The magnetization curve of the spin-(1, ½) Heisenberg comb

Each cell n ∈ ℤ has spins aₙ and bₙ of lengths 1 and ½ (ħ = 1), and

H = H₀ − h Sᶻ_total, with H₀ = Σₙ [−aₙ·aₙ₊₁ + 1.5 aₙ·bₙ].

Bound M, the ground state's Sᶻ per cell, for h ≥ 0.

Bounds on energies, M and h are rounded outwards (lower ones down, upper ones up). Widths come from the printed bounds.

Let e(h) be the ground-state energy per cell. At h = 1.6, the translates of

K = −0.5 a₁·a₂ − 0.5 a₂·a₃ + 0.36 a₁·b₁ + 0.78 a₂·b₂ + 0.36 a₃·b₃ − 0.4 aᶻ₁ − 0.8 aᶻ₂ − 0.4 aᶻ₃ − 0.42 bᶻ₁ − 0.76 bᶻ₂ − 0.42 bᶻ₃

add up to H. The lowest sectors of K begin at −3.030 for total Sᶻ = 3/2 (35 states), −3.021 for 5/2 (18), −2.945 for 7/2 (6) and −2.65 for 9/2 (1). So e(1.6) ≥ −3.030.

Below, L ≤ e comes in the same way from clusters of up to seven spins, with the best added operator that cancels between translates. These are separate certificates, which are not printed, and L(1.6) = −3.0052 improves on the bound from K. A matrix-product state with ⟨H₀⟩ ≤ ε and magnetization m (both rounded safely) gives e ≤ U = ε − hm, rounded up. Reversing all spins shows that M ≥ 0 for h > 0. A ground state at h is a trial state at h′, so (h′ − h)M ≤ U(h) − L(h′), and the best h′ on each side gives the last column. A cluster certificate proves M = 1.5 for h > 2.251.

h | ε | m | U | L | proved M
0 | −2.1972 | 0.5 | −2.1972 | −2.2051 | within ±0.51
0.2 | −2.1972 | 0.5 | −2.2972 | −2.3051 | 0.460 to 0.506
0.4 | −2.1972 | 0.5 | −2.3972 | −2.4051 | 0.480 to 0.507
0.6 | −2.1972 | 0.5 | −2.4972 | −2.5051 | 0.486 to 0.508
0.8 | −2.1972 | 0.5 | −2.5972 | −2.6051 | 0.490 to 0.510
1 | −2.1972 | 0.5 | −2.6972 | −2.7051 | 0.492 to 0.514
1.2 | −2.1972 | 0.5 | −2.7972 | −2.8051 | 0.493 to 0.520
1.4 | −2.1972 | 0.5 | −2.8972 | −2.9051 | 0.494 to 0.540
1.6 | −2.1568 | 0.5253 | −2.9972 | −3.0052 | 0.49 to 0.76
1.8 | −1.6855 | 0.8046 | −3.1337 | −3.149 | 0.64 to 1.00
2 | −1.2317 | 1.0433 | −3.3183 | −3.333 | 0.84 to 1.23
2.2 | −0.6023 | 1.342 | −3.5547 | −3.5637 | 1.10 to 1.48
2.4 | −0.25 | 1.5 | −3.85 | −3.85 | 1.5

The trial energy −2.1972 − 0.5h exceeds L(0) by at most 0.0079 and L(1.6) by at most 0.008, so 0.5 − 0.0079/h ≤ M ≤ 0.5 + 0.008/(1.6 − h) in between. For 0.35 ≤ h ≤ 1.05, this keeps M within 0.477 to 0.515, where 1/2 is 1/3 of saturation. The trial state at h = 0 has, averaged over n, ⟨aᶻₙ⟩ = 0.804, ⟨bᶻₙ⟩ = −0.304, ⟨aₙ·aₙ₊₁⟩ = 0.835 and ⟨aₙ·bₙ⟩ = −0.908.

At h = 0.8, the rows 0 and 1.6 give (−2.2051 + 2.5972)/0.8 ≤ M ≤ (−2.5972 + 3.0052)/0.8. That interval depends on the cluster (a run of sites in the order a₁, b₁, a₂, …) as follows. The row a₁…b₃ beats the −3.030 of K on the same cluster, because K has only simple weights and no other added operator.

best of up to three clusters of each length, by the sum of both L | L(0) | L(1.6) | M(0.8) | width, as a part of saturation | time
a₁b₁a₂ | −2.316 | −3.155 | 0.35 to 0.70 | 23% | 0.09 s
a₁…b₂ | −2.273 | −3.073 | 0.40 to 0.60 | 13% | 0.1 s
a₁…a₃ | −2.221 | −3.029 | 0.470 to 0.540 | 4.7% | 0.2 s
a₁…b₃ | −2.221 | −3.021 | 0.470 to 0.530 | 4.0% | 0.3 s
first table (up to 7 spins) | −2.2051 | −3.0052 | 0.490 to 0.510 | 1.3% | 2 s

The rounded table can't prove an exactly flat plateau, but it limits how wide one can be. A state of magnetization M has ⟨H₀⟩ ≥ L + hM for every row of the first table. To be a ground state it must lie at or below every trial energy, which is possible only between the fields listed here for chosen values of M.

M | ⟨H₀⟩ ≥ | lowest h | highest h
0 | −2.2051 | 0 | (−2.1972 + 2.2051)/0.5 ≤ 0.02
1/2 | −2.2051 | 0 | (−1.6855 + 2.2051)/(0.8046 − 0.5) ≤ 1.71
1 | −1.333 | (−1.333 + 1.6855)/(1 − 0.8046) ≥ 1.80 | (−0.6023 + 1.333)/(1.342 − 1) ≤ 2.14